14 particles with the Riesz repulsion 1/r⁹ in a periodic 3D cell

14 identical classical particles lie in a periodic cell of volume 14, which is a cube. They and their images interact by v(r) = 1/r⁹. Enclose e₀, the least value of the energy per particle e.

Bounds, including those on the frustration, are rounded outwards (lower ones down, upper ones up). Gaps come from the printed bounds.

The edges are 2.41, 2.41, 2.41, and the wave exp(2πik·x) with indices (n₁ n₂ n₃) has k² = q/5.809, where q = n₁² + n₂² + n₃². Take Ewald's split v = s + w with s = ∫ exp(−τr²) τ^(7/2) dτ/Γ(9/2) over τ > π, and let a hat denote the Fourier transform. Then e = b + ½ Σ s(r) + ½ Σ m ŵ(k). The first sum is over a particle's partners and images, averaged over particles, and the second over k ≠ 0, with m = |Σ exp(2πik·x)|²/196. The constant is b = [ŵ(0) − w(0)]/2 = 0.825. Both sums are nonnegative, so e₀ ≥ 0.82.

A Bravais lattice fits if its reciprocal basis has integer indices with determinant ±14. The best found are:
basis | q | first three r (partners) | ½ Σ s | ½ Σ m ŵ | e, at most
(1 −1 −2) (2 −1 1) (1 2 −1) | 6, 6, 6 | 1.018 (6), 1.288 (6), 1.578 (6) | 1.85 | 0.28 | 2.96
(1 0 2) (2 −1 −1) (2 2 0) | 5, 6, 8 | 0.943 (2), 1.033 (2), 1.142 (2) | 2.18 | 0.30 | 3.31
(2 1 0) (1 −1 −2) (0 2 −2) | 5, 6, 8 | 0.927 (2), 1.033 (2), 1.142 (2) | 2.38 | 0.31 | 3.52
(1 0 2) (1 2 0) (2 −1 −2) | 5, 5, 9 | 0.843 (2), 1.102 (2), 1.155 (2) | 4.56 | 0.37 | 5.76
The best of 304 numerical descents is lower by 0.33. A particle's nearest partners average 5.71 at 1.05–1.06, 2.29 at 1.13, 3.14 at 1.21 and 1.14 at 1.35, and its verified energy gives e₀ ≤ 2.63.

Following Delsarte and Yudin, move a function g(x) = Σ g_k cos(2πk·x)/14 from the first sum to the second. Both stay nonnegative if g lies below s summed over images and g_k ≥ −ŵ(k), and the bound rises by [g₀ − g(0)]/2. Linear programs find g, and Taylor bounds on boxes prove the inequality. Gaps are relative to the 1.81 between b and the upper bound. Unused waves have g_k = 0, so their ½ Σ m ŵ is dropped, which is listed for the best trial on the same scale. The relaxed (dual) optimum can give an unused wave an impossible m ≤ −0.002, and the first with k² < 5.5 is named.
q up to | waves | lower bound | gap | dropped | violated | seconds
2 | 18 | 1.17 | 81% | 13% | m(1 1 1) = −0.43 | 0.2
4 | 32 | 1.88 | 41% | 13% | m(2 1 0) = −0.064 | 0.3
6 | 80 | 2.11 | 29% | 7.8% | m(3 1 1) = −0.096 | 0.2
14 | 250 | 2.31 | 18% | under 0.1% | m(4 1 0) = −0.020 | 0.3
21 | 436 | 2.32 | 17% | under 0.1% | m(5 1 0) = −0.059 | 0.7
27 | 618 | 2.32 | 17% | under 0.1% | – | 1.2
So 2.32 ≤ e₀ ≤ 2.63.

Some waves of the best certificate, with m averaged over those related by symmetry (uncertified; 0 means zero within the solvers' tolerance):
indices | number | q | k | ŵ | ŵ + g_k | m, relaxed | m, trial
(1 0 0) | 6 | 1 | 0.415 | 2.32 | 7.10 | 0 | 0.00086
(1 1 0) | 12 | 2 | 0.587 | 1.15 | 3.47 | 0 | 0.0050
(1 1 1) | 8 | 3 | 0.719 | 0.587 | 1.55 | 0 | 0
(2 0 0) | 6 | 4 | 0.830 | 0.305 | 0.642 | 0 | 0.014
(2 1 0) | 24 | 5 | 0.928 | 0.161 | 0.13 | 0 | 0.040
(2 1 1) | 24 | 6 | 1.016 | 0.0856 | 0 | 0.14 | 0.0089
(2 2 0) | 12 | 8 | 1.174 | 0.0248 | 0 | 0.49 | 0.90
(2 2 1) | 24 | 9 | 1.245 | 0.0135 | 0 | 0.083 | 0.0013
(3 0 0) | 6 | 9 | 1.245 | 0.0135 | 0 | 0.28 | 0.13
(3 1 0) | 24 | 10 | 1.312 | 0.00736 | 0 | 0.051 | 0.013
Over all waves, and from unrounded values, the trial's ½ Σ (ŵ + g_k) m is 76% of the gap, with 35% from (1 1 0), and its pairs' s − g is the rest.

The infinite fcc crystal has e = 2.208. This cell provably frustrates it, by between 0.11 and 0.43 per particle.